Weighted clusters for the spin-1/2 Heisenberg model on the frustrated bilayer square lattice, J = (1, 0.8, 0.3)

Spins 1/2 sit on the infinite frustrated bilayer square lattice. Its 2D cell has two sites (A1, A2), and A1(1,0) is A1 shifted by (1,0) cells. Each cell's nine bonds form three symmetry classes:
class 1, J₁ = 1: A1–A1(1,0), A1–A1(0,1), A2–A2(1,0), A2–A2(0,1) (in a layer, making separate nets)
class 2, J₂ = 0.8: A1–A2 (rungs, making dimers)
class 3, J₃ = 0.3: A1–A2(1,0), A1–A2(−1,0), A1–A2(0,1), A1–A2(0,−1) (diagonals between the layers, making separate nets)
H = Σ J Sᵢ·Sⱼ counts each bond once, with ħ = 1. Bound the ground-state energy per site, e.

Bounds are rounded outwards (lower ones down, upper ones up). Gaps and percentages come from the printed numbers.

Let c₁, c₂, c₃ be the means of ⟨S·S⟩ over each class. Then e = 2c₁ + 0.4 c₂ + 0.6 c₃. Adding angular momenta shows 4c₁ ≥ −3/2 on a four-arm star (A1, A1(1,0), A1(−1,0), A1(0,1), A1(0,−1)), 4c₁ + 4c₃ ≥ −5/2 on an eight-arm star and c₁ + c₂ + c₃ ≥ −3/4 on a triangle (A1, A2, A2(1,0)). Multiplying by 0.35, 0.05 and 0.4 and summing gives e ≥ −0.9500.

Any state bounds e from above. These repeat a unit along the given cell vectors, perhaps with commuting or disjoint gates on top, so that interval arithmetic can evaluate them on the infinite lattice.
optimized unit | repeated by | e ≤
four unentangled spins | (1,1) (1,−1) | −0.55 + 10⁻⁶
four spins with 18 commuting gates exp(−iθSᶻSᶻ), one a bond, in local axes | (1,1) (1,−1) | −0.6788
one 16-site cluster | (2,2) (2,−2) | −0.6424
one 16-site cluster joined by four 4-site gates | (2,2) (2,−2) | −0.6944

For Anderson's cluster bound, spread one cell's total couplings, 4 for c₁, 0.8 for c₂ and 1.2 for c₃, over the matching terms in a cluster, to make an operator W. Averaged over its symmetry copies, ⟨W⟩ = 2e in the ground state, so e ≥ λ/2 for its lowest eigenvalue λ. The weights can be tuned, and other terms added with weights that cancel over equivalent places, since neither changes that average. These are six of 50 clusters tried with tuned weights, each the best trade-off of bound and simplicity in its size range, except III, picked as a weaker contrast:
I, a triangle with two of its 13 neighbours: A1, A2, A2(1,0), A2(0,1), A2(0,−1)
II, a square with four of its 20 neighbours: A1, A1(1,0), A1(1,1), A2(0,1), A1(0,1), A2(1,0), A1(−1,0), A1(1,2)
III, a class-1 square with four of its 20 neighbours: A1, A1(1,0), A1(1,1), A1(0,1), A2, A2(1,0), A2(0,1), A2(1,1)
IV, a class-2 bond with its eight neighbours: A1, A2, A1(1,0), A1(−1,0), A1(0,1), A1(0,−1), A2(1,0), A2(−1,0), A2(0,1), A2(0,−1)
V, A1 with eight of its nine neighbours and four further sites: A1, A1(1,0), A1(−1,0), A1(0,1), A1(0,−1), A2(1,0), A2(−1,0), A2(0,1), A2(0,−1), A1(1,1), A1(1,−1), A1(−1,1), A1(−1,−1)
VI, a class-1 square with twelve of its 20 neighbours: A1, A1(1,0), A1(1,1), A1(0,1), A2, A2(1,0), A2(0,1), A2(1,1), A1(−1,0), A1(0,−1), A1(2,0), A1(1,−1), A1(−1,1), A1(0,2), A1(2,1), A1(1,2)

The table has certified lower bounds on e, with the number of free weights in brackets. The gap is from a row's best bound to the best trial state's energy, relative to that energy's magnitude, 0.6944.
cluster | sites | bonds by class | equal weights | tuned weights | added pair terms | added four-site terms | gap | seconds
I | 5 | 3+1+3 | −0.9834 | −0.9834 (2) | none free | −0.9834 (3) | 42% | <0.1
II | 8 | 6+2+4 | −0.8816 | −0.8470 (4) | −0.8427 (9) | −0.8379 (25) | 21% | 0.2
III | 8 | 8+4+8 | −1.0098 | none free | none free | none free | 45% | 0.1
IV | 10 | 8+5+8 | −0.7720 | −0.7712 (1) | none free | none free | 11% | 0.6
V | 13 | 12+4+12 | −0.8491 | −0.7710 (2) | −0.7688 (6) | −0.7645 (42) | 10% | 15
VI | 16 | 20+4+16 | −0.8591 | −0.7675 (4) | −0.7560 (9) | not run | 8.9% | 30
On VI, tuned weights close 56% of the gap from −0.8591 and added pair terms 7.0%. The 5 sites of I beat the 8 of III by 0.0264.

Number the sites of IV from 1 to 10. Each row's terms share its weight evenly.
for | terms | equal weight | mean in a ground state of that W | tuned weight
c₁ | 1–3, 1–4, 1–5, 1–6, 2–7, 2–8, 2–9, 2–10 | 4 | −0.369 | 4
c₂ | 1–2 | 0.16 | 0.168 | 0.131
c₂ | 3–7, 4–8, 5–9, 6–10 | 0.64 | 0.228 | 0.669
c₃ | 1–7, 1–8, 1–9, 1–10, 2–3, 2–4, 2–5, 2–6 | 1.2 | −0.202 | 1.2
Equal weights let c₂ be 0.168 on 1–2 but 0.228 on the equivalent 3–7. Tuning gives these two terms the weights 0.13 and 0.17, and both means become 0.132 in a mixture of the tuned W's lowest states. For total Sᶻ = 0, 1, 2, 3, 4, W's lowest levels are −1.5423, −1.5422, −1.5422, −1.5422, −0.1250, and no other sector goes below the least of them. With these rounded weights, interval Cholesky factorization proves W ≥ −1.5424, so e ≥ −0.7712.

The best lower bound is the table's entry for VI with added pair terms, whose certificate isn't printed. So −0.7560 ≤ e ≤ −0.6944, which is 0.1444 to 0.2060 below the unentangled state's −0.55. Diagonalizing 20 sites with periods (3,−1) (1,3) gives an uncertified −0.7502.
uncertified mean | optimum of cluster VI | best trial state | difference × coefficient in e
c₁ | −0.3469 | −0.3282 | 0.0374
c₂ | 0.2114 | 0.1850 | −0.0106
c₃ | −0.2444 | −0.1867 | 0.0346
The last column adds up to 0.0614, which differs from cluster VI's gap of 0.0616 owing to rounding.

Retuning cluster V, without added terms, at other values of J₂ gives these bounds, beside its uncertified means:
J₂ | e ≥ | c₁ | c₂ | c₃
0.2 | −0.8289 | −0.36 | 0.22 | −0.23
0.4 | −0.8070 | −0.36 | 0.22 | −0.22
0.6 | −0.7859 | −0.36 | 0.20 | −0.21
1 | −0.7813 | −0.35 | −0.16 | 0.01
1.2 | −0.8022 | −0.35 | −0.25 | 0.07
1.6 | −0.8769 | −0.31 | −0.47 | 0.20
Used as a trial state at another J₂, the original ground state has energy e + (0.5 c₂)(J₂ − 0.8), which can't be below that row's bound. Since e ≤ −0.6944, J₂ = 1.6 gives c₂ ≥ (−0.8769 + 0.6944)/0.4 ≥ −0.457.